Choosing N-representability conditions beyond P, Q and G: 7 electrons in 8 orbitals of the radical cation of triacetylene with its C3–C4 bond stretched to 2.60 Å

C₆H₂⁺, the radical cation of triacetylene (SMILES C#CC#CC#C, with its heavy atoms numbered from the left), with its C3–C4 bond stretched from 1.24 to 2.60 Å. It lies along z. Bond lengths in Å: C1–C2, C5–C6 1.22; C2–C3, C4–C5 1.33. We keep 7 electrons in 8 atom-centred combinations of ROHF/6-31G orbitals of the doublet, and freeze the other 30. They are 1 = py(C1), 2 = py(C2), 3 = py(C3), 4 = py(C4), 5 = py(C5), 6 = py(C6), 7 = px(C3), 8 = px(C4).

H = Σ h_pq E_pq + ½ Σ (pq|rs)(E_pq E_rs − δ_qr E_ps), where E_pq = a_p†a_q + b_p†b_q, and a and b annihilate up and down electrons. Our bounds are for this finite model, defined by these rounded integrals, with h_pq = h_qp, (pq|rs) = (qp|rs) = (rs|pq) and all others zero. Repulsion integrals under 2 were replaced by their mean field. All energies are in millihartree.
h11 = −1473, h22 = −1839, h33 = −1984, h44 = −1984, h55 = −1839, h66 = −1473, h77 = −1978, h88 = −1978, h12 = −170, h13 = 21, h14 = −4, h15 = −1, h16 = 1, h23 = −141, h24 = 3, h25 = −2, h26 = −1, h34 = 2, h35 = 3, h36 = −4, h45 = −141, h46 = 21, h56 = −170, h78 = −37
(11|11) = 631, (11|22) = 353, (11|33) = 193, (11|44) = 102, (11|55) = 81, (11|66) = 68, (11|77) = 206, (11|88) = 120, (22|22) = 664, (22|33) = 334, (22|44) = 134, (22|55) = 100, (22|66) = 81, (22|77) = 308, (22|88) = 170, (33|33) = 615, (33|44) = 201, (33|55) = 134, (33|66) = 102, (33|77) = 488, (33|88) = 204, (44|44) = 615, (44|55) = 334, (44|66) = 193, (44|77) = 204, (44|88) = 488, (55|55) = 664, (55|66) = 353, (55|77) = 170, (55|88) = 308, (66|66) = 631, (66|77) = 120, (66|88) = 206, (77|77) = 485, (77|88) = 210, (88|88) = 485
(12|12) = 5, (17|17) = 2, (23|23) = 4, (28|28) = 3, (37|37) = 27, (45|45) = 4, (48|48) = 27, (56|56) = 5, (57|57) = 3, (68|68) = 2, (78|78) = 2
(11|12) = −7, (11|13) = 6, (11|14) = 4, (11|16) = −3, (11|23) = −7, (11|78) = −4, (22|12) = −9, (22|23) = −7, (22|34) = −3, (22|78) = −8, (33|12) = −7, (33|13) = 7, (33|23) = −5, (33|34) = −9, (33|35) = 2, (33|36) = 4, (33|45) = −2, (33|78) = −6, (44|14) = 4, (44|23) = −2, (44|24) = 2, (44|34) = −9, (44|45) = −5, (44|46) = 7, (44|56) = −7, (44|78) = −6, (55|34) = −3, (55|45) = −7, (55|56) = −9, (55|78) = −8, (66|16) = −3, (66|36) = 4, (66|45) = −7, (66|46) = 6, (66|56) = −7, (66|78) = −4, (77|12) = −5, (77|13) = 5, (77|23) = −4, (77|34) = −7, (77|35) = 2, (77|36) = 3, (77|45) = −3, (77|78) = −6, (88|14) = 3, (88|23) = −3, (88|24) = 2, (88|34) = −7, (88|45) = −4, (88|46) = 5, (88|56) = −5, (88|78) = −6

How cheaply can we bound the energy E of the lowest doublet to within 7? The variational 2-RDM (two-electron reduced density matrix) lower bound, or bootstrap, is a semidefinite program. Its unknowns are the one- and two-body moments (expectation values), and it minimizes ⟨H⟩ under conditions that the true state meets. The moments that it finds, the minimizer, need not be those of any state. They can be taken real, and averaged over spin rotations and the changes of orbitals' signs that leave H unchanged. For an open shell, averaging over rotations makes the program smaller but the bound weaker. We start with the sum rules ⟨N⟩ = 7, ⟨E_pq N⟩ = 7⟨E_pq⟩ and ⟨S²⟩ = ¾, and with ⟨O†O⟩ ≥ 0 for every O that removes two electrons (the P condition), adds two (Q) or moves one (G). At each step we try further conditions, going on to larger ones, up to a limit, if none gains much. We shortlist them by their results, and from that list keep the cheapest that meets the target, or else the cheapest that gains at least half as much as the best.

For orbital 1, say, α1 = a1†a1, β1 = b1†b1, α1′ = 1 − α1, n1 = E11, m1 = 2 − n1, q1 = n1 − 1, S1 is its spin, and s1 projects on single occupation. A configuration lists the number of electrons in each orbital. The upper bound comes from a trial state, here the lowest doublet eigenvector, at −9089.82. Its main configurations, with their weights rounded down, are 11101111 6.8%, 11011111 6.8%, 11102011 4.4%, 02011111 4.4%, 11111011 4.1%, 01111111 4.1%. Numbers are computed in floating point unless they are called proved. Proved bounds are rounded outwards. Unproved energies and gains can be off by 1 in their last digit, as we round them so that they add up. Working uses the printed numbers, an expectation value given without working uses the unrounded moments, and a 0 may be a small number rounded.

Step 1. P, Q and G give −9138.20, which leaves a gap of 48.38. We show a few of the moments, rounded, in units of 10⁻³. We mostly pick ones that differ a lot from the trial state's, or that a test below depends on.
moment | meaning | trial state | minimizer
q7 | excess electrons in px(C3) | −4 | −126
s3 | py(C3) singly occupied | 572 | 694
q4q6 | excess electrons in py(C4) times excess electrons in py(C6) | 70 | 34
S3·S4 | spin correlation of py(C3) and py(C4) | −13 | −122
S4·S5 | spin correlation of py(C4) and py(C5) | −182 | −250
E32 | an electron from py(C2) to py(C3) | 571 | 579
E54 | an electron from py(C4) to py(C5) | 571 | 579
Against the trial state, the minimizer changes the terms of H that move no electrons by −91.4. Among the others, it saves most on moving an electron from py(C2) to py(C3) (−2.9), then an electron from py(C4) to py(C5) (−2.9), then an electron from py(C1) to py(C3) (−2.9).

Erdahl's T1 condition is ⟨O†O + OO†⟩ ≥ 0 for any sum O of products of three annihilators. The three-body terms cancel. T2 is like T1, but for products of a creator followed by two annihilators. The negative eigenvalues of the whole T1 matrix, over spin orbitals, add up to −1523 in those units, with most weight on products of the orbitals 123 (8%), 456 (8%), 378 (3%) and 478 (3%). Those of T2 add up to −5023, led by 7†78 (1%), 8†78 (1%), 2†12 (1%) and 5†56 (1%).

To find the numbered tests, we scan thousands of simple inequalities at the minimizer, and pick a few that it breaks, favouring short ones with a large estimated gain.

(1) X = −q1 − q2 − q3 − q7, or 4 less the electrons in py(C1), py(C2), py(C3) and px(C3), takes integer values, so X² ≥ X.
⟨X⟩ = ⟨−q1 − q2 − q3 − q7⟩ = −(−214) − 8 − (−167) − (−126) = 499
⟨X²⟩ = ⟨4 − s1 − s2 − s3 − s7 + 2 q1q2 + 2 q1q3 + 2 q1q7 + 2 q2q3 + 2 q2q7 + 2 q3q7⟩ = 4000 − 684 − 632 − 694 − 750 + 2(−228) + 2(34) + 2(13) + 2(−174) + 2(36) + 2(−96) = 410
⟨½X(X − 1)⟩ = ½(410) − ½(499) = −44.5, which is impossible. The trial state gives 27.2. Mixing in 44.5/71.7 ≈ 62% of the trial state would repair it, so alone it can close at most that much of the gap.

(2) An odd number of electrons in py(C4), py(C5) and py(C6) leaves a net spin. With Y = q4 + q5 + q6 and T = S4 + S5 + S6, Y + 2Tz is odd, so its square is at least 1, and averaging over rotations gives 3Y² + 4T² ≥ 3.
⟨Y²⟩ = ⟨3 − s4 − s5 − s6 + 2 q4q5 + 2 q4q6 + 2 q5q6⟩ = 3000 − 694 − 632 − 684 + 2(−174) + 2(34) + 2(−228) = 254
⟨T²⟩ = ⟨¾ s4 + ¾ s5 + ¾ s6 + 2 S4·S5 + 2 S4·S6 + 2 S5·S6⟩ = ¾(694) + ¾(632) + ¾(684) + 2(−250) + 2(33) + 2(−325) = 423.5
⟨3Y² + 4T² − 3⟩ = 3(254) + 4(423.5) − 3000 = −544, which is impossible. The trial state gives 14.8.

T2′ extends T2 by letting each of its two squares add its own single annihilators, on any of the same orbitals, to O. Braces limit O to some orbitals. Three sets in braces give the orbitals for each of O's three factors. We can ask that a few orbitals have a positive reduced density matrix, with only the electron numbers and spins that the other orbitals can complete. Its higher moments are new unknowns, shared with any other condition on those orbitals.
A condition's cost is its number of Lagrange multipliers: one for an equation or inequality, and r(r + 1)/2 for each spin block with r rows, which makes 6304 for P, Q and G. Its least eigenvalue is that of its matrix at the current minimizer, in the moments' units, with a row for each distinct product of operators. Its gain is the rise in the bound when we add it and solve again. A density matrix has a row for each allowed state. Higher moments are chosen to make the least eigenvalue as large as possible, even where kept conditions share them.
To search for good orbitals for a type of condition, we estimate the gains of many choices, solve with up to three of the most promising, and list the best. Other candidates may just take the orbitals of a numbered test. In all we solve with 11 conditions, and list 7.
condition | cost | least eigenvalue | gain
(2) alone | 1 | – | 4.68
(1) alone | 1 | – | 4.68
T2 on {1,2,3}†{2}{1,3} | 99 | −9.4 | 1.02
density matrix of {4,5,6} | 105 | −1.8 | 8.54
T2′ on {1,3}†{2}{1,2,3} | 146 | −8.2 | 1.32
T1 on {4,5,6,8} | 220 | −30 | 8.36
T2 on {1,2,3} | 423 | −16 | 3.24
We keep (2) alone, and the gap falls to 43.70.

Step 2.
moment | meaning | trial state | minimizer
s3 | py(C3) singly occupied | 572 | 686
S1·S4 | spin correlation of py(C1) and py(C4) | 3 | −75
S2·S3 | spin correlation of py(C2) and py(C3) | −182 | −247
S3·S4 | spin correlation of py(C3) and py(C4) | −13 | −132
E64 | an electron from py(C4) to py(C6) | 206 | 132

The negative eigenvalues of T1 add up to −1440, led by 123 (8%), 478 (4%), 378 (3%) and 456 (3%). Those of T2 add up to −5036, led by 8†78 (2%), 7†78 (2%), 2†12 (1%) and 2†23 (1%).

(3) An odd number of electrons in py(C1), py(C2) and py(C3) leaves a net spin. With Y = q1 + q2 + q3 and T = S1 + S2 + S3, Y + 2Tz is odd, so 3Y² + 4T² ≥ 3.
⟨Y²⟩ = ⟨3 − s1 − s2 − s3 + 2 q1q2 + 2 q1q3 + 2 q2q3⟩ = 3000 − 681 − 632 − 686 + 2(−230) + 2(39) + 2(−175) = 269
⟨T²⟩ = ⟨¾ s1 + ¾ s2 + ¾ s3 + 2 S1·S2 + 2 S1·S3 + 2 S2·S3⟩ = ¾(681) + ¾(632) + ¾(686) + 2(−325) + 2(32) + 2(−247) ≈ 419
⟨3Y² + 4T² − 3⟩ = 3(269) + 4(419) − 3000 = −517, which is impossible. The trial state gives 14.8.

(4) X = −q1 − q2 − q3, or 3 less the electrons in py(C1), py(C2) and py(C3), takes integer values, so X² ≥ X.
⟨X⟩ = ⟨−q1 − q2 − q3⟩ = −(−217) − 9 − (−175) = 383
⟨X²⟩ = ⟨3 − s1 − s2 − s3 + 2 q1q2 + 2 q1q3 + 2 q2q3⟩ = 3000 − 681 − 632 − 686 + 2(−230) + 2(39) + 2(−175) = 269
⟨½X(X − 1)⟩ = ½(269) − ½(383) = −57, which is impossible. The trial state gives 2.3.

We solve with 11 conditions, and list 8.
condition | cost | least eigenvalue | gain
(3) alone | 1 | – | 4.55
T1 on {1,2}{1,2}{1,3} | 22 | −22 | 6.80
(3) for every choice of orbitals | 56 | – | 4.55
(4) for every choice of orbitals | 56 | – | 3.21
T2 on {1,2,3}†{1}{2,3} | 99 | −12 | 1.67
density matrix of {1,2,3} | 105 | −1.7 | 8.48
T2′ on {1,3}†{2}{1,2,3} | 146 | −7.9 | 1.28
T2 on {1,2,3} | 423 | −15 | 3.20
We keep (3) alone, and the gap falls to 39.15.

Step 3.
moment | meaning | trial state | minimizer
s4 | py(C4) singly occupied | 572 | 679
q4q6 | excess electrons in py(C4) times excess electrons in py(C6) | 70 | 44
S1·S4 | spin correlation of py(C1) and py(C4) | 3 | −68
S3·S4 | spin correlation of py(C3) and py(C4) | −13 | −126
E31 | an electron from py(C1) to py(C3) | 206 | 135

The negative eigenvalues of T1 add up to −1450, led by 378 (4%), 478 (4%), 123 (3%) and 456 (3%). Those of T2 add up to −5242, led by 7†78 (2%), 8†78 (2%), 7†48 (1%) and 8†37 (1%).

(5) X = −q4 − q5 − q6, or 3 less the electrons in py(C4), py(C5) and py(C6), takes integer values, so X² ≥ X.
⟨X⟩ = ⟨−q4 − q5 − q6⟩ = −(−171) − 4 − (−217) = 384
⟨X²⟩ = ⟨3 − s4 − s5 − s6 + 2 q4q5 + 2 q4q6 + 2 q5q6⟩ = 3000 − 679 − 636 − 675 + 2(−172) + 2(44) + 2(−225) = 304
⟨½X(X − 1)⟩ = ½(304) − ½(384) = −40, which is impossible. The trial state gives 2.3.

Three-positivity is ⟨O†O⟩ ≥ 0 for every O with terms of degree one and three, with the three-body moments as new unknowns.
We solve with 33 conditions, and list 12. From a long list like this one we also drop some at random, but never the best of all.
condition | cost | least eigenvalue | gain
(5) alone | 1 | – | 0.83
density matrix of {4,5,6} | 105 | −1.7 | 3.93
density matrix of {1,2,3} | 105 | −1.7 | 3.93
T1 on {4,5,6,8} | 220 | −26 | 3.62
T2 on {1,2,3} | 423 | −10 | 1.34
T1 on {1,2,3,7,8} | 875 | −38 | 4.85
density matrix of {1,2,3,7} | 944 | −0.47 | 11.54
T1 on {3,4,5,6,7,8} | 2695 | −40 | 6.24
T2′ on {1,2,3,7} | 2928 | −19 | 3.77
three-positivity on {1,2,3,7} | 5732 | −16 | 6.82
T1 on {2,3,4,5,6,7,8} | 6958 | −44 | 6.97
T2′ on {3,4,6,7,8}†{5,7,8}{3,4,7,8} | 7363 | −45 | 2.44
We keep the density matrix of {1,2,3,7}, and the gap falls to 27.61.

Step 4.
moment | meaning | trial state | minimizer
q7 | excess electrons in px(C3) | −4 | −119
s5 | py(C5) singly occupied | 600 | 632
S3·S4 | spin correlation of py(C3) and py(C4) | −13 | −126
E31 | an electron from py(C1) to py(C3) | 206 | 141
E65n6 | an electron from py(C5) to py(C6), times electrons in py(C6) | 232 | 207
Against the trial state, the minimizer changes the terms of H that move no electrons by −46.4. Among the others, it saves most on moving an electron from py(C1) to py(C3) (−3.5), then an electron from py(C3) to py(C4) (−3.5), then an electron from py(C4) to py(C6) (−2.6).

The negative eigenvalues of T1 add up to −1052, led by 456 (5%), 378 (4%), 348 (3%) and 347 (3%). Those of T2 add up to −3883, led by 7†78 (2%), 8†78 (2%), 8†47 (1%) and 8†57 (1%).

(6) This tests the amplitude for moving an electron from py(C5) to py(C6) with the T1 operators u = a5b5a6, v = a5a6b6, w = a4a5b5 and x = a4b4a5, writing (u,v) for ⟨u†v + vu†⟩.
(u,u) = ⟨α5β5α6 + α5′β5′α6′⟩ = ⟨½ − ½ s5 + ½ q5q6⟩ = 500 − ½(632) + ½(−225) = 71.5
(v,v) = ⟨α5α6β6 + α5′α6′β6′⟩ = ⟨½ − ½ s6 + ½ q5q6⟩ = 500 − ½(657) + ½(−225) = 59
(w,w) = ⟨α4α5β5 + α4′α5′β5′⟩ = ⟨½ − ½ s5 + ½ q4q5⟩ = 500 − ½(632) + ½(−173) = 97.5
(x,x) = ⟨α4β4α5 + α4′β4′α5′⟩ = ⟨½ − ½ s4 + ½ q4q5⟩ = 500 − ½(659) + ½(−173) = 84
(u,v) = ⟨b6†b5 − b6†b5α5 − b6†b5α6⟩ = ⟨−½ E65n6 + ½ E65m5⟩ = −½(207) + ½(334) = 63.5
(u,w) = ⟨−a6†a4 + a6†a4α5 + a6†a4β5⟩ = ⟨½ E64q5⟩ = ½(−136) = −68
(u,x) = ⟨−a6†b5†b4a4⟩ = ⟨−½ E54E64⟩ = −½(17) = −8.5
(v,w) = ⟨−a6†b6†b5a4⟩ = ⟨−½ E64E65⟩ = −½(60) = −30
(v,x) = ⟨a6†b6†b4a4⟩ = ⟨½ E64²⟩ = ½(−9) = −4.5
(w,x) = ⟨b5†b4 − b5†b4α4 − b5†b4α5⟩ = ⟨−½ E54n5 + ½ E54m4⟩ = −½(279) + ½(375) = 48
For O = 6u − 4v + 3w − x, (O,O) = 36(71.5) + 16(59) + 9(97.5) + 84 − 48(63.5) + 36(−68) − 12(−8.5) − 24(−30) + 8(−4.5) − 6(48) = −518.5, which is impossible. The trial state gives 235.

Doublet or quartet limits O to that spin.
We solve with 12 conditions, and list 9.
condition | cost | least eigenvalue | gain
(6) with any coefficients | 10 | −9.2 | 1.39
T1 on {4,5,6} | 37 | −24 | 2.85
T2 on {4,5,6,8} | 2380 | −11 | 1.77
T2 on {4,5,6,8}†{4,6}{4,5,6,7,8} | 2486 | −12 | 1.56
T1 on {4,5,8}{3,5,6,7,8}{1,2,3,4,6,7,8} | 7501 | −46 | 6.76
T2 on {3,4,5,6,8} | 9150 | −16 | 2.49
T2′ on {3,4,5,7,8} | 10455 | −26 | 2.07
quartet T2 on {1,3,4,5,7,8}†{1,3,4,6,7,8}{2,3,4,5,6,7,8} | 13203 | −18 | 1.35
all of T1 | 15792 | −55 | 8.40
We keep T1 on {4,5,8}{3,5,6,7,8}{1,2,3,4,6,7,8}, and the gap falls to 20.85.

Step 5.
moment | meaning | trial state | minimizer
q7 | excess electrons in px(C3) | −4 | −103
q8 | excess electrons in px(C4) | −4 | −113
S3·S4 | spin correlation of py(C3) and py(C4) | −13 | −103
E43 | an electron from py(C3) to py(C4) | 279 | 336
E64 | an electron from py(C4) to py(C6) | 206 | 158

The negative eigenvalues of T1 add up to −318, led by 123 (10%), 127 (4%), 137 (4%) and 138 (3%). Those of T2 add up to −1726, led by 8†78 (3%), 7†78 (3%), 8†37 (1%) and 8†38 (1%).

We solve with 6 conditions, and list 5.
condition | cost | least eigenvalue | gain
three-positivity on {4,5,6,8} | 5732 | −6.9 | 1.88
T2′ on {1,3,4,6,7,8}†{3,7,8}{4,5,7,8} | 10530 | −22 | 1.81
all of T1 | 15792 | −21 | 1.64
T2′ on {2,3,4,5,6,7,8}†{3,4,5,7}{2,5,6,7,8} | 42651 | −32 | 3.86
T2 on {1,3,4,5,7,8}†{1,2,3,4,7,8}{1,2,3,4,5,7,8} | 49617 | −29 | 1.67
We keep T2′ on {2,3,4,5,6,7,8}†{3,4,5,7}{2,5,6,7,8}, and the gap falls to 16.99.

Step 6.
moment | meaning | trial state | minimizer
q8 | excess electrons in px(C4) | −4 | −125
q1q3 | excess electrons in py(C1) times excess electrons in py(C3) | 70 | 45
S2·S3 | spin correlation of py(C2) and py(C3) | −182 | −200
S3·S4 | spin correlation of py(C3) and py(C4) | −13 | −116
E64 | an electron from py(C4) to py(C6) | 206 | 153

The negative eigenvalues of T1 add up to −210, led by 123 (14%), 113 (4%), 134 (4%) and 124 (4%). Those of T2 add up to −899, led by 2†13 (2%), 4†12 (2%), 3†12 (2%) and 2†23 (2%).

(7) This tests the amplitude for moving an electron from py(C2) to py(C4) with the T1 operators u = a1a2a3 and v = a1a3a4.
(u,u) = ⟨α1α2α3 + α1′α2′α3′⟩ = ⟨¼ + ¼ q1q2 + ¼ q1q3 + ¼ q2q3 + ⅓ S1·S2 + ⅓ S1·S3 + ⅓ S2·S3⟩ = 250 + ¼(−234) + ¼(45) + ¼(−169) + ⅓(−314) + ⅓(35) + ⅓(−200) ≈ 0.8
(v,v) = ⟨α1α3α4 + α1′α3′α4′⟩ = ⟨¼ + ¼ q1q3 + ¼ q1q4 + ¼ q3q4 + ⅓ S1·S3 + ⅓ S1·S4 + ⅓ S3·S4⟩ = 250 + ¼(45) + ¼(21) + ¼(−73) + ⅓(35) + ⅓(−30) + ⅓(−116) ≈ 211
(u,v) = ⟨a4†a2 − a4†a2α1 − a4†a2α3⟩ = ⟨⅙ E42 − ⅙ E42q1 − ⅙ E42q3 + ⅙ E12E41 + ⅙ E32E43⟩ = ⅙(28) − ⅙(29) − ⅙(−71) + ⅙(−134) + ⅙(235) = 28.5
For O = 11u − v, (O,O) = 121(0.8) + 211 − 22(28.5) ≈ −319, which is impossible. The trial state gives 207. So alone it can close at most 319/526 ≈ 61% of the gap.

condition | cost | least eigenvalue | gain
(7) alone | 1 | – | 0.16
T1 on {1,2,3,4} | 220 | −8.3 | 0.29
three-positivity on {4,5,6,8} | 5732 | −2.0 | 0.66
all of T1 | 15792 | −21 | 1.19
T2 on {1,2,3,4,5,6}†{1,2,3,4,6}{1,2,3,4,5,6} | 26250 | −14 | 0.74
T2 on {1,2,3,4,5,6} | 27531 | −14 | 0.82
We keep three-positivity on {4,5,6,8}, and the gap falls to 16.33.

Step 7.
moment | meaning | trial state | minimizer
q8 | excess electrons in px(C4) | −4 | −128
q1q3 | excess electrons in py(C1) times excess electrons in py(C3) | 70 | 46
S2·S3 | spin correlation of py(C2) and py(C3) | −182 | −200
S3·S4 | spin correlation of py(C3) and py(C4) | −13 | −117
E43 | an electron from py(C3) to py(C4) | 279 | 342
Against the trial state, the minimizer changes the terms of H that move no electrons by −28.9. Among the others, it saves most on moving an electron from py(C3) to py(C4) (−3.2), then an electron from py(C4) to py(C6) (−3.0), then an electron from py(C1) to py(C3) (−2.2).

The negative eigenvalues of T1 add up to −224, led by 123 (14%), 113 (4%), 134 (4%) and 138 (3%). Those of T2 add up to −948, led by 4†12 (3%), 2†13 (2%), 3†12 (2%) and 1†23 (2%).

(8) This tests the amplitude for moving an electron from py(C2) to py(C4) with the T1 operators u = a1a2a3, v = a1a3a4 and w = a2a3a4.
(u,u) = ⟨α1α2α3 + α1′α2′α3′⟩ = ⟨¼ + ¼ q1q2 + ¼ q1q3 + ¼ q2q3 + ⅓ S1·S2 + ⅓ S1·S3 + ⅓ S2·S3⟩ = 1
(v,v) = ⟨α1α3α4 + α1′α3′α4′⟩ = ⟨¼ + ¼ q1q3 + ¼ q1q4 + ¼ q3q4 + ⅓ S1·S3 + ⅓ S1·S4 + ⅓ S3·S4⟩ = 209
(w,w) = ⟨α2α3α4 + α2′α3′α4′⟩ = ⟨¼ + ¼ q2q3 + ¼ q2q4 + ¼ q3q4 + ⅓ S2·S3 + ⅓ S2·S4 + ⅓ S3·S4⟩ = 93
(u,v) = ⟨a4†a2 − a4†a2α1 − a4†a2α3⟩ = ⟨⅙ E42 − ⅙ E42q1 − ⅙ E42q3 + ⅙ E12E41 + ⅙ E32E43⟩ = 30
(u,w) = ⟨−a4†a1 + a4†a1α2 + a4†a1α3⟩ = ⟨−⅙ E41 + ⅙ E41q2 + ⅙ E41q3 − ⅙ E21E42 − ⅙ E31E43⟩ = −19
(v,w) = ⟨−a2†a1 + a2†a1α3 + a2†a1α4⟩ = ⟨−⅙ E21 + ⅙ E21q3 + ⅙ E21q4 − ⅙ E31E23 − ⅙ E41E24⟩ = −90
For O = 14u − v + w, (O,O) = 196(1) + 209 + 93 − 28(30) + 28(−19) − 2(−90) = −694, which is impossible. The trial state gives 520.

condition | cost | least eigenvalue | gain
T1 on {1,2,3,4} | 220 | −8.8 | 0.33
density matrix of {1,2,3,4} | 944 | −0.22 | 0.86
T2 on {1,2,3,4,5} | 9150 | −11 | 0.51
all of T1 | 15792 | −21 | 1.27
three-positivity on {1,2,3,4,5} | 21330 | −13 | 1.15
We keep the density matrix of {1,2,3,4}, and the gap falls to 15.47.

In one more step we solve with 3 conditions, but the one that we would keep narrows the gap by only 4%. We stop without it.

These seven additions cost 57774, and fall short of the target. Leaving out each addition in turn would lose 0.00, 0.00, 6.20, 1.07, 2.55, 0.78 and 0.86. For comparison, P, Q and G would leave 25.90 with all of T1 at a cost of 15792, or 20.57 with all of T2′ at a cost of 164856.

For the member of the multiplet with Sz = S, which S₊ annihilates, instead of the average over rotations, P, Q and G alone would cost 18200 and leave an energy gap of 40.13.

For the conditions that we kept, the Lagrange multipliers write H as a constant plus terms with nonnegative expectation values (a sum-of-squares certificate, too long to print). Rounding them and the trial state, checking in exact arithmetic and rounding the result outwards proves −9105.30 ≤ E ≤ −9089.82.
Evaluating the certificate in the trial state shows where the remaining gap is, rounded so as to add up: 1.20 in P, 0.02 in Q, 4.75 in G, 4.31 in the density matrix of {1,2,3,7}, 1.31 in T1 on {4,5,8}{3,5,6,7,8}{1,2,3,4,6,7,8}, 3.14 in T2′ on {2,3,4,5,6,7,8}†{3,4,5,7}{2,5,6,7,8}, 0.36 in three-positivity on {4,5,6,8} and 0.38 in the density matrix of {1,2,3,4}. The other conditions have under 0.01 each.